Bose–Hubbard model on the face-centred cubic lattice at fixed chemical potential: moment bootstrap

Each site of the infinite face-centred cubic lattice holds any number of bosons, n = b†b. A site has 12 neighbours.
H = −Σ_⟨ij⟩ (b_i†b_j + h.c.) + 15 Σ n_i(n_i − 1) − 29 Σ n_i.
Bound e, the lowest energy per site over all particle numbers.

Bounds and proved ranges are rounded outwards (lower ends down, upper ends up). Gaps come from the rounded bounds.

For a first lower bound, dropping (b_i − b_j)†(b_i − b_j) ≥ 0 from every bond leaves 15n(n − 1) − 41n on each site. For n = 0, 1, 2, … this convex function starts 0, −41, −52, −33, 16, so e ≥ −52.

Trial states give the upper bounds −39.64 from a mean-field product with ⟨n⟩ = 1.71 and |⟨b⟩| = 1.15; −39.68 from a product of clusters of 4 sites.

The bootstrap works with the moments of a large periodic lattice's ground state, which stays a ground state when averaged over the space group, complex conjugation and the global phase. Let 1 be a neighbour of site 0, and average over the choices. Then
e = −29⟨n⟩ + 15⟨b†²b²⟩ − 12⟨b₀†b₁⟩.
Minimizing this under constraints that the ground state obeys gives a lower bound. For any operators O, the matrix ⟨O†O′⟩ is positive (positivity), and ⟨[H, O]⟩ = 0 (stationarity). As no O can lower the energy, the matrix G(O, O′) = ½⟨O†[H, O′] + O′†[H, O]⟩ is positive too (stability). For example,
G(b, b) = 29⟨n⟩ − 30⟨b†²b²⟩ + 12⟨b₀†b₁⟩
G(b†, b†) = −29 + 31⟨n⟩ + 30⟨b†²b²⟩ − 12⟨b₀†b₁⟩
G(n, n) = 12⟨b₀†b₁⟩
G(b², b²) = 28⟨b†²b²⟩ − 60⟨b†³b³⟩ + 24⟨b₀†²b₀b₁⟩
G(b†b², b†b²) = −⟨b†²b²⟩ − 61⟨b†³b³⟩ − 30⟨b†⁴b⁴⟩ + 24⟨b₀†²b₀b₁⟩ + 12⟨b₀†³b₀²b₁⟩
G(b†², b†²) = −56 + 248⟨n⟩ + 332⟨b†²b²⟩ + 60⟨b†³b³⟩ − 48⟨b₀†b₁⟩ − 24⟨b₀†²b₀b₁⟩
G(b, b†b²) = −⟨b†²b²⟩ − 30⟨b†³b³⟩ + 12⟨b₀†²b₀b₁⟩

The first rung is positivity for the operators 1, b₀², b₀³, and b, b† and n on site 0 and its 12 neighbours. Later rungs add stationarity and stability, which grow with the moments in use, and these groups of operators with their adjoints (not counting any that the first rung has):
hops (24 operators): b_i†b_j, n_j on bonds at site 0
cubics (122 operators): b_i, n_i b_i, n_i b_j, b_i†b_j² on the hops' bonds
pairs (49 operators): b_i², b_i b_j there
quartics (73 operators): b_i†²b_i², b_i†²b_i b_j, n_i n_j there
integers: ⟨O†(n₀ − m)(n₀ − m − 1)O′⟩ is positive, for m = 0…3 and O of degree 2 or less
Each dual certificate is checked in interval arithmetic. Its residual is controlled by a priori bounds ⟨b†ᵏbᵏ⟩ ≤ 2.4, 3.3, 3.3, 2.3, … for k = 1, 2, …, which follow from G(bᵏ, bᵏ) ≥ 0.

Each row keeps the earlier constraints. Where there was a choice, the first column shows the gap that each candidate would leave, and the best was taken. Gaps to −39.68 are relative to the size of the best trial state's hopping energy, which is 15.8.
gap if added | added | moments | largest matrix | e ≥ | gap | seconds (other candidates excluded)
– | first rung | 11 | 14 | −52.27 | 80% | 0.03
– | stationarity and stability | 19 | 14 | −52.27 | 80% | 0.04
hops 13%, cubics 20%, pairs 80%, quartics 41%, integers 80%* | hops | 117 | 38 | −41.79 | 13% | 0.2
cubics 8.9%, pairs 9.7%, quartics 5.9%, integers 13%* | quartics | 320 | 111 | −40.62 | 5.9% | 2
cubics 4.9%, pairs 5.9%, integers 5.6% | cubics | 913 | 111 | −40.46 | 4.9% | 17
pairs 4.9%, integers 4.8% | integers | 913 | 111 | −40.44 | 4.8% | 16
– | pairs | 913 | 111 | −40.43 | 4.7% | 15
The last rung has 40 stationarity equations. Its gap is 11% without stability, 8.9%* without quartics, 6.7% without hops, 5.6% without cubics, 4.9% without integers, 4.8% without stationarity and 4.8% without pairs. An asterisk means that the solver stalled short of the optimum, and the entry is the best that was certified with those constraints or some of them.

Some optimal moments of the first and last rungs follow. They are uncertified, and quantities at an optimum use their unrounded values. Extremizing a moment on the last rung, with the energy held below the best trial state's, proves a range for it. A dash marks a first-rung moment that isn't in e, or a range that wasn't calculated.
moment | first rung | last rung | proved range
⟨n⟩ | 1.87 | 1.73 | 1.60 to 1.83
⟨b†²b²⟩ | 1.62 | 1.72 | 1.41 to 1.97
⟨b₀†b₁⟩ | 1.87 | 1.34 | 1.17 to 1.42
⟨n₀n₁⟩ | – | 2.952 | –
⟨b†³b³⟩ | – | 0.717 | –
At the last optimum, G(b, b†b²)² ≤ G(b, b) G(b†b², b†b²) reads 1.47² ≤ 14.7 × 4.99. The density is strictly between 1 and 2, which excludes a Mott insulator of integer filling. In all, −40.43 ≤ e ≤ −39.68. Fitted to the last rung's moments, the operator A ≈ b₀ + 1.34n₀b₀ − 0.17 Σ_j b_j + 0.05n₀ Σ_j b_j − 0.11 Σ_j n_j b_j has ⟨A†A⟩ = 0.0065 before rounding, against 1.7 for its first term alone, so its square is a nearly tight constraint.

With stationarity, stability, hops, quartics and cubics added, at other chemical potentials:
coefficient of Σ n | e ≥ | trial state's e | ⟨n⟩
−14 | −18.53 | −17.94 | 1.07 to 1.31
−43/2 | −28.52 | −27.82 | 1.33 to 1.57
−73/2 | −54.34 | −53.52 | 1.86 to 2.08
−44 | −70.14 | −69.29 | 2.12 to 2.33